Whole electrons as constraints: the isocyanomethyl cation (H₂CNC⁺) as the C2–N bond stretches, (8e, 8o)

The model geometry is planar C2v, with these bond lengths in Å: C1–N 1.28; C2–N 1.22; C1–H1, C1–H2 1.10. Angles: C1–N–C2 180°, H1–C1–N 119°. From there C2–N is set to r = 1.22, 2.4, 3 and 3.9 Å, the pieces moving rigidly. At each point H is the Coulomb Hamiltonian of 8 electrons in the 8 active orbitals of a ¹A₁ CASSCF/cc-pVDZ solution, with 6 inner orbitals (5 a₁, 1 b₂) kept full. This finite model is defined by its integrals in double precision, and its lower bounds say nothing about the continuum.

The active orbitals are rotated to diagonalize their Löwdin population on one side of the bond, A (C1, N, H1 and H2), assigned to A if that exceeds ½, and made natural within each side. At 3.9 Å, A has orbitals 1, 2, 3 and 4 of these (C2v labels):
1 (a₁): nonbonding; N 2s 49%, N 2p 30%
2 (b₁): π(C1–N); N 2p 55%, C1 2p 45%
3 (b₂): N 2p
4 (b₁): π*(C1–N); C1 2p 55%, N 2p 45%
5 (a₁): C2 2s
6 (b₂): C2 2p
7 (a₁): C2 2p
8 (b₁): C2 2pπ

E(r) is H's lowest singlet eigenvalue, in millihartree (mEh) from −131.080 hartree, and the stretching energy is E(3.9 Å) − E(1.22 Å). Do the density-matrix lower bounds share out fractions of an electron, and what does it buy to forbid that?

Energy bounds are rounded outwards (lower ones down, upper ones up). The gaps and percentages that follow come from the printed numbers.

⟨H⟩ is linear in the one- and two-electron density matrices (the moments), so its minimum under conditions that every state obeys is a lower bound, here certified in interval arithmetic. The minimizing moments are called the optimum. With annihilators a, occupations n = a†a and their total N, ⟨B†B⟩ ≥ 0 for any linear combination B of monomials aa (D), a†a† (Q) or a†a (G). For aaa (T1) or a†aa (T2), the three-electron terms cancel in ⟨B†B + BB†⟩ ≥ 0. The moments are spin-invariant, and obey the sum rules ⟨X(N − 8)⟩ = ⟨XS_z⟩ = 0 for X = 1 or a†a.

A count K, meaning a sum of occupations with integer coefficients, has integer eigenvalues, so ⟨(K − j)(K − j − 1)⟩ ≥ 0 for every whole j. This cut is linear in the moments. It says that if ⟨K⟩ has the fractional part f, then K's variance is at least f(1 − f), where G only asks for 0.

Full CI gives a numerically exact trial state Ψ, and a stretching energy of 269.331 mEh. Each lower bound below is followed by its gap to the trial energy, as a share of that. N_A counts the active electrons on A, and is listed by its mean and variance (rounded and uncertified). A ! marks a variance that no state could have.
r | E ≤ | N_A in Ψ | E ≥ by DQG | its N_A | E ≥ by DQG+T1+T2 | its N_A
1.22 Å | 0.015 | 4.143, 0.746 | −27.4 (10%) | 4.148, 0.674 | −0.753 (0.29%) | 4.143, 0.741
2.4 Å | 215.16 | 4.632, 0.249 | 181.2 (13%) | 4.572, 0.180 ! | 212.46 (1.0%) | 4.622, 0.241
3 Å | 252.003 | 4.954, 0.044 | 219.0 (12%) | 4.758, 0.031 ! | 242.52 (3.5%) | 4.807, 0.028 !
3.9 Å | 269.346 | 4.999, 0.001 | 229.5 (15%) | 4.743, 0.001 ! | 253.34 (5.9%) | 4.782, 0.001 !
So at 3.9 Å, DQG and DQG+T1+T2 share the charge between the sides as no state or mixture of states could.

At 3.9 Å, Ψ has the leading weights |22102100⟩ 0.898, |20122100⟩ 0.043, |22100102⟩ 0.022, |22100120⟩ 0.022 (digits are occupations), and the mean occupations 2.00, 1.90, 1.00, 0.10, 1.91, 1.00, 0.05, 0.05. The DQG optimum has 1.98, 1.75, 0.90, 0.11, 1.89, 1.11, 0.08, 0.18. A search over coefficients 0 and ±1 now adds, at first one at a time, cuts that are violated by over 0.001 (n with no arrow counts both spins). Each line describes the optimum under the cuts above it, only the first few are shown, and a sum marked ≈ was taken before rounding. From DQG, each line's cut is the best of up to six tried, except an opening one for N_A.

From DQG, where E ≥ 229.5:
K = N_A = n₁ + n₂ + n₃ + n₄ has the mean 1.982 + 1.749 + 0.900 + 0.112 ≈ 4.743 and, from its terms' variances and covariances, the variance 0.035 + 0.282 + 0.091 + 0.210 + 2(0.004 − 0.006 − 0.032 − 0.099 − 0.190 + 0.015) ≈ 0.001, below 0.743×0.257 = 0.191 (in Ψ, 4.999 and 0.001). Imposing ⟨(K − 4)(K − 5)⟩ ≥ 0 gives E ≥ 257.18, with 69% of the gap closed.
K = n₂↑ + n₃↓ + n₄↑ − n₅↑ − n₇↑ − n₈↑ has the mean 0.459 and the variance 0.187, below 0.459×0.541 = 0.248 (in Ψ, 0.501 and 0.265). Imposing ⟨K(K − 1)⟩ ≥ 0 gives E ≥ 257.44, with 70% of the gap closed so far.
K = n₃↑ + n₅↑ − n₅↓ has the mean 0.501 and the variance 0.212, below 0.501×0.499 = 0.250 (in Ψ, 0.500 and 0.250). Imposing ⟨K(K − 1)⟩ ≥ 0 gives E ≥ 260.93, with 79% of the gap closed so far.
K = n₁↑ + n₂ + n₃ + n₄ − n₅↓ − n₆ − n₇ − n₈ has the mean 1.925 and the variance 0.010, below 0.925×0.075 = 0.069 (in Ψ, 1.953 and 0.050). Imposing ⟨(K − 1)(K − 2)⟩ ≥ 0 gives E ≥ 261.75, with 81% of the gap closed so far.

From DQG+T1+T2, where E ≥ 253.34:
K = N_A = n₁ + n₂ + n₃ + n₄ has the mean 4.782 and the variance 0.001, below 0.782×0.218 = 0.170 (in Ψ, 4.999 and 0.001). Imposing ⟨(K − 4)(K − 5)⟩ ≥ 0 gives E ≥ 269.319, with 99.8% of the gap closed.

At 2.4 Å, the orbitals are 1 [π(C1–N), b₁], 2 [on N, a₁], 3 [N 2p, b₂], 4 [π*(C1–N), b₁], 5 [C2 2s, a₁], 6 [C2 2p, b₂], 7 [C2 2p, a₁] and 8 [C2 2pπ, b₁], with the first 4 on A. Ψ has the leading weights |22102100⟩ 0.581, |21102110⟩ 0.301, |02122100⟩ 0.022, |22100102⟩ 0.016, and the mean occupations 1.90, 1.65, 0.99, 0.09, 1.94, 1.01, 0.36, 0.06. The DQG optimum has 1.82, 1.66, 0.97, 0.12, 1.90, 1.00, 0.34, 0.20.

From DQG, where E ≥ 181.2:
K = N_A = n₁ + n₂ + n₃ + n₄ has the mean 1.824 + 1.664 + 0.966 + 0.118 ≈ 4.572 and, from its terms' variances and covariances, the variance 0.239 + 0.239 + 0.042 + 0.212 + 2(0.017 − 0.026 − 0.209 − 0.028 − 0.050 + 0.019) ≈ 0.180, below 0.572×0.428 = 0.245 (in Ψ, 4.632 and 0.249). Imposing ⟨(K − 4)(K − 5)⟩ ≥ 0 gives E ≥ 186.8, with 16% of the gap closed.
K = n₃↑ + n₅↑ − n₅↓ has the mean 0.490 and the variance 0.216, below 0.490×0.510 = 0.250 (in Ψ, 0.493 and 0.252). Imposing ⟨K(K − 1)⟩ ≥ 0 gives E ≥ 189.2, with 24% of the gap closed so far.
K = n₃ + n₅↓ + n₆ + n₈ has the mean 3.088 and the variance 0.045, below 0.088×0.912 = 0.080 (in Ψ, 3.028 and 0.040). Imposing ⟨(K − 3)(K − 4)⟩ ≥ 0 gives E ≥ 189.5, with 24% of the gap closed so far.
K = n₁ + n₃ + n₄ + n₅↑ has the mean 3.893 and the variance 0.072, below 0.893×0.107 = 0.096 (in Ψ, 3.951 and 0.063). Imposing ⟨(K − 3)(K − 4)⟩ ≥ 0 gives E ≥ 189.6, with 25% of the gap closed so far.
K = n₁↑ + n₄↑ − n₆↓ has the mean 0.476 and the variance 0.231, below 0.476×0.524 = 0.249 (in Ψ, 0.491 and 0.255). Imposing ⟨K(K − 1)⟩ ≥ 0 gives E ≥ 189.9, with 26% of the gap closed so far.

The lower bounds after up to 61 such cuts each (at most 12 a round), with the share of each gap that the cut for N_A alone closes, and that all of them close (– if the search found none violated by over 0.001 at the start, or there was no gap):
r | DQG and cuts | N_A alone | all cuts | DQG+T1+T2 and cuts | N_A alone | all cuts
1.22 Å | −27.1 (10%) | – | 1.1% | −0.753 (0.29%) | – | –
2.4 Å | 191.3 (8.9%) | 16% (E ≥ 186.8) | 30% | 212.46 (1.0%) | – | –
3 Å | 242.47 (3.5%) | 56% (E ≥ 237.52) | 71% | 251.470 (0.20%) | 94% (E ≥ 251.470) | 94%
3.9 Å | 262.92 (2.4%) | 69% (E ≥ 257.18) | 84% | 269.319 (0.010%) | 99.8% (E ≥ 269.319) | 99.8%

At 3.9 Å, DQG with cuts (7.1 s, the whole search included) is tighter than DQG+T1+T2 without (2.3 s). In this orbital space the stretching energy is at least 229.5 − 0.015 = 229.485 mEh by DQG, and at least 269.319 − 0.015 = 269.304 by DQG+T1+T2 and cuts.